Beyond T2 with three-electron density matrices: 2-silylbutadiene (C₄H₈Si), (6e, 6o)

The model geometry is Cs, with these bond lengths in Å: C1–C2 1.33; C2–C3 1.45; Si–C3 1.89; C3–C4 1.34; C1–H1 1.08; C1–H2 1.08; C2–H3 1.09; Si–H4, Si–H6 1.47; Si–H5 1.46; C4–H7 1.08; C4–H8 1.08. Angles: C3–C2–C1 125°, Si–C3–C2 120°, C4–C3–C2 119°, H3–C2–C1 119°, H1–C1–C2 122°, H2–C1–C2 122°, H5–Si–C3 108°, H4–Si–C3 110°, H7–C4–C3 122°, H8–C4–C3 122°. Dihedrals: H4–Si–C3–C2 60°, Si–C3–C2–C1 0°, C4–C3–C2–C1 180°, C3–C2–C1–H1 180°, H2–C1–C2–C3 0°, H5–Si–C3–C2 180°, H7–C4–C3–C2 180°, H8–C4–C3–C2 0°, H3–C2–C1–H1 0°. H is the Coulomb Hamiltonian of 6 electrons in the 6 natural orbitals of a ¹A′ CASSCF/6-31G solution, with 20 inner orbitals (18 a′, 2 a″) kept full. This finite model is defined by its integrals in double precision, and its lower bounds say nothing about the continuum.

Orbitals (Cs labels; main atomic weights):
1 (a′): σ(Si–C3); C3 2p 41%, Si 3p 31%
2 (a″): π(C–C); C3 2p 32%, C2 2p 32%, C4 2p 18%
3 (a″): π(C1–C2, C3–C4); C1 2p 34%, C4 2p 31%, C2 2p 17%
4 (a″): π*(C1–C2, C3–C4); C4 2p 33%, C1 2p 32%, C2 2p 18%
5 (a″): π*(C–C); C2 2p 33%, C3 2p 32%, C4 2p 17%
6 (a′): σ*(Si–C3); Si 3p 37%, C3 2p 23%, Si 3s 17%

The determinant Φ with occupations |222000⟩ lies at −444.8871 hartree. E is H's lowest singlet eigenvalue, in millihartree (mEh) from there, and −E will be called the correlation energy. How much of the gap that the two-electron conditions leave do the four three-electron conditions close, and which of them matter?

Energy bounds are rounded outwards (lower ones down, upper ones up). The gaps and percentages that follow come from the printed numbers.

⟨H⟩ is linear in the one- and two-electron density matrices (the moments), so its minimum under conditions that every state obeys is a lower bound, here certified in interval arithmetic. The minimizing moments are called the optimum. With annihilators a, occupations n = a†a and their total N, ⟨B†B⟩ ≥ 0 for any linear combination B of monomials aa (D), a†a† (Q) or a†a (G). For aaa (T1) or a†aa (T2), the three-electron terms cancel in ⟨B†B + BB†⟩ ≥ 0. The moments are spin-invariant, and obey the sum rules ⟨X(N − 6)⟩ = ⟨XS_z⟩ = 0 for X = 1 or a†a.

Full CI (95 ¹A′ functions) gives a state Ψ with the leading weights |222000⟩ 0.898, |211110⟩ 0.036, |220200⟩ 0.034, |022002⟩ 0.0073, |202200⟩ 0.0066, |202020⟩ 0.0062. Ψ proves E ≤ −77.8925 and is numerically exact, so a lower bound's gap to that is its own slack. With two-electron moments alone:
conditions | E ≥ | gap | gap over −E | seconds
DQG | −82.50 | 4.6075 | 5.9% | 0.09
DQG+T1 | −78.467 | 0.5745 | 0.74% | 0.1
DQG+T1+T2 | −77.9642 | 0.0717 | 0.092% | 0.7

T1 and T2 each ask only that a sum of two squares be positive. With three-electron moments as further unknowns, each square can be held positive alone: ⟨B†B⟩ ≥ 0 for B of type aaa (D3) and a†a†a† (Q3), which add up to T1, and a†aa (E3) and a†a†a (F3), which add up to T2. The sum rules, now also with X = a†a†aa, tie the 20 electron triples to the 15 pairs. The unknowns grow from 204 to 1,579, and the new conditions are matrices of these sizes, by spatial symmetry.
operators | a′ | a″
D3, Q3, spin 1/2 | 34 | 36
D3, Q3, spin 3/2 | 12 | 8
E3, F3, spin 1/2 | 104 | 112
E3, F3, spin 3/2 | 46 | 44

Each line below adds some of them to DQG+T1+T2. An eigenvalue is the least value of a condition's mean square over B with coefficients of norm 1, and the last column has those below −10⁻⁵ of the conditions left out, at the optimum found. That optimum is uncertified. Its three-electron moments do not enter ⟨H⟩ and need not be unique, so one violated inequality can sometimes be mended at no cost, even where the whole condition cannot.
added | E ≥ | gap over −E | share of the DQG+T1+T2 gap closed | seconds | eigenvalues
D3 and Q3 | −77.9636 | 0.091% | 0.8% | 5.2 | E3 −0.0012, F3 −0.0012
E3 | −77.8990 | 0.0083% | 91% | 6.3 | Q3 −0.00010, F3 −0.00011
F3 | −77.8984 | 0.0076% | 92% | 5.8 | D3 −0.00014, E3 −0.00014
E3 and F3 | −77.8936 | 0.0014% | 98% | 6.9 | –
all four | −77.8935 | 0.0013% | 99% | 7.8 | –

With D3 and Q3, the optimum violates F3, for example on orbitals 1 [σ(Si–C3)], 3 [π(C1–C2, C3–C4)] and 6 [σ*(Si–C3)]. Take B₁ = a†₃↑a†₆↑a₁↓ and B₂ = a†₁↑a†₃↑a₆↓.
rounded mean of | Ψ | optimum
B₁†B₁ = n₁↓(1−n₃↑)(1−n₆↑) = n₁↓ − n₁↓n₃↑ − n₁↓n₆↑ + n₁↓n₃↑n₆↑ | 0.05831 | 0.05841
B₂†B₂ = (1−n₁↑)(1−n₃↑)n₆↓ | 0.00055 | 0.00037
B₁†B₂ = (1−n₃↑)a†₁↑a†₁↓a₆↓a₆↑ | −0.00558 | −0.00560
In the last column the cross term's size exceeds the Cauchy–Schwarz limit √(0.05841×0.00037) = 0.00465. For B = B₁ + 8B₂, ⟨B†B⟩ = 0.05841 + 64×0.00037 − 16×0.00560 = −0.00751, against 0.00423 in Ψ. T2 lets this pass, because the optimum's ⟨BB†⟩ is about 58, which makes up for it. Imposing this 2×2 block alone gains next to nothing.

The optima can be compared with Ψ. In this selection, n with no arrow counts both spins, and S is an orbital's spin.
rounded mean of | Ψ | all four | DQG+T1+T2 | DQG
n₁ | 1.978 | 1.978 | 1.978 | 1.975
n₂ | 1.931 | 1.931 | 1.931 | 1.929
n₃ | 1.880 | 1.880 | 1.880 | 1.874
n₄ | 0.124 | 0.124 | 0.124 | 0.127
n₅ | 0.065 | 0.065 | 0.065 | 0.069
n₆ | 0.021 | 0.021 | 0.021 | 0.025
a†₄↑a†₄↓a₃↓a₃↑ | −0.179 | −0.179 | −0.179 | −0.196
a†₆↑a†₆↓a₁↓a₁↑ | −0.090 | −0.090 | −0.090 | −0.096
a†₅↑a†₅↓a₂↓a₂↑ | −0.082 | −0.082 | −0.082 | −0.110
S₄·S₅ | −0.026 | −0.026 | −0.026 | −0.017
S₂·S₃ | −0.026 | −0.026 | −0.026 | −0.016

So −77.8935 ≤ E ≤ −77.8925. The three-electron conditions divide the gap by about 0.0717/0.0010 = 72, for 11 times the run time.